The monomer–dimer gas on a three-dimensional net with coordination 3, 5 and 6

The infinite net has sites A to E in each cell (r₁,r₂,r₃). The bonds are A–A(1,0,0), A–C, A–C(0,0,−1), A–D, A–D(0,0,−1), B–B(1,0,0), B–C, B–E, B–E(0,0,−1), D–E(0,−1,0), E–E(1,0,0) and their translates, where a bare letter means cell 0. Dimers cover bonds, no two sharing a site, with activity z = 1/2. Bound the pressure p = lim (ln Z)/N per site.

Bounds are rounded outwards (lower ones down, upper ones up). Gaps and percentages come from the printed numbers.

By Heilmann–Lieb the matching polynomial's roots are real, with squares x ≤ 4(6 − 1) = 20. So p is the mean of g(x) = ½ ln(1 + (1/2)x), whose derivatives alternate in sign. By Godsil, ⟨xᵏ⟩ counts closed walks of length 2k on the tree of self-avoiding paths.

From A, the paths of 1, 2, … steps number 6, 18, 62, 222, 762, and the closed walks of 2, 4, … steps 6, 6² + 2×5 + 4×2 = 54, 6³ + 2×6×18 + 2×5² + 4×2² + 62 = 560, then 6254 and 73144.
From B or E, the paths of 1, 2, … steps number 5, 18, 66, 232, 808, and the closed walks of 2, 4, … steps 5, 5² + 4×4 + 2 = 43, 5³ + 2×5×18 + 4×4² + 2² + 66 = 439, then 4881 and 57113.
From C or D, the paths of 1, 2, … steps number 3, 14, 48, 160, 580, and the closed walks of 2, 4, … steps 3, 3² + 2×5 + 4 = 23, 3³ + 2×3×14 + 2×5² + 4² + 48 = 225, then 2449 and 28291.
With three rings of 4 bonds per cell, the mean first departs from that on the tree of all non-reversing paths at k = 4: 20938/5 − 8×3/5 = 20914/5.

For k = 0, 1, …, the moments mₖ = ⟨xᵏ⟩ begin 1, 22/5, 186/5, 1888/5, 20914/5, 243952/5, 2944968/5, 7287164. The means of (20 − x)xᵏ begin 78/5, 254/5, 1832/5, 16846/5, 174328/5, 1934072/5.

A Gauss, Radau or Lobatto rule replaces the spectrum by a few weighted nodes with the same moments up to order K, fixing none, one or both ends of x's range as nodes. The others are the roots of a polynomial that is orthogonal under the weight which vanishes at those ends. The rule integrates a Hermite interpolant of g, whose remainder has one sign, so rules with a node at 0 give lower bounds and the others upper bounds.
K = 1: Lobatto gives (39/50) g(0) + (11/50) g(20), so p ≥ 0.263.
   Gauss gives g(22/5), so p ≤ 0.582.
K = 2: Radau gives (223/465) g(0) + (242/465) g(93/11), so p ≥ 0.430.
   Radau gives 0.9317 g(127/39) + (223/3265) g(20) ≈ 0.4502 + 0.0819, so p ≤ 0.533.
K = 3: Lobatto gives 0.4278 g(0) + 0.55079 g(916/127) + 0.02137 g(20) ≈ 0 + 0.4206 + 0.0256, so p ≥ 0.446.
   Gauss, from the roots of 223x² − 2674x + 3470, gives 0.6767 g(1.480) + 0.3233 g(10.51) ≈ 0.1874 + 0.2964, so p ≤ 0.484.
K = 4: Radau, from the roots of 347x² − 5447x + 16273, gives 0.3204 g(0) + 0.4615 g(4.014) + 0.21805 g(11.684) ≈ 0 + 0.2540 + 0.2097, so p ≥ 0.463.
   Radau, from the roots of 3919x² − 42433x + 46133, gives 0.6295 g(1.226) + 0.3637 g(9.601) + 0.006816 g(20) ≈ 0.1505 + 0.3197 + 0.0082, so p ≤ 0.479.
K = 5: Lobatto, from the roots of 46133x² − 670872x + 1779059, gives 0.2972 g(0) + 0.447744 g(3.48891) + 0.25288 g(11.053) + 0.002137 g(20) ≈ 0 + 0.22602 + 0.23719 + 0.00256, so p ≥ 0.4657.
   Gauss, from the roots of 26073x³ − 502862x² + 2344889x − 1456210, gives 0.50406 g(0.73138) + 0.3394 g(6.162) + 0.15654 g(12.394) ≈ 0.0785 + 0.2387 + 0.1545, so p ≤ 0.4717.

Gaps are relative to the last row's midpoint, p ≈ 0.469, and some odd K are skipped.
K | p ≥ | p ≤ | gap/p
6 | 0.4683 | 0.4709 | 0.55%
7 | 0.4687 | 0.4698 | 0.23%
8 | 0.46915 | 0.46961 | 0.098%
10 | 0.469303 | 0.469390 | 0.019%
12 | 0.469331 | 0.469349 | 0.0038%
13 | 0.4693340 | 0.4693417 | 0.0016%
These rules and 13 exact moments took 2 s. The Mayer series begins 11/10 − 93/40 + 118/15 − 10457/320 ≈ −26.04, with growing terms. Over a range of z, K = 8 gives:
z | p ≥ | p ≤
1/8 | 0.192166 | 0.192168
1/4 | 0.310540 | 0.310576
1/2 | 0.46915 | 0.46961
1 | 0.6654 | 0.6685
2 | 0.892 | 0.905
5 | 1.224 | 1.268

The covered share of the sites is ρ = ⟨zx/(1 + zx)⟩. Its derivatives in x alternate too, and the rules without the top node are Padé approximants. These are the first few.
ρ ≤ 22z/(5 + 22z) = 0.6875
ρ ≥ 242z/(55 + 465z) ≥ 0.4208
ρ ≤ (4906z + 17350z²)/(1115 + 13370z + 17350z²) ≤ 0.5595
ρ ≥ (7634z + 55292z²)/(1735 + 27235z + 81365z²) ≥ 0.4942
ρ ≤ (573606z + 6213386z² + 7281050z³)/(130365 + 2514310z + 11724445z² + 7281050z³) ≤ 0.5260
K = 13 gives 0.515535 ≤ ρ ≤ 0.515611. The Bethe approximation, which ignores rings, gives p ≈ 0.46917, and that lies 0.035% of p below the lower bound.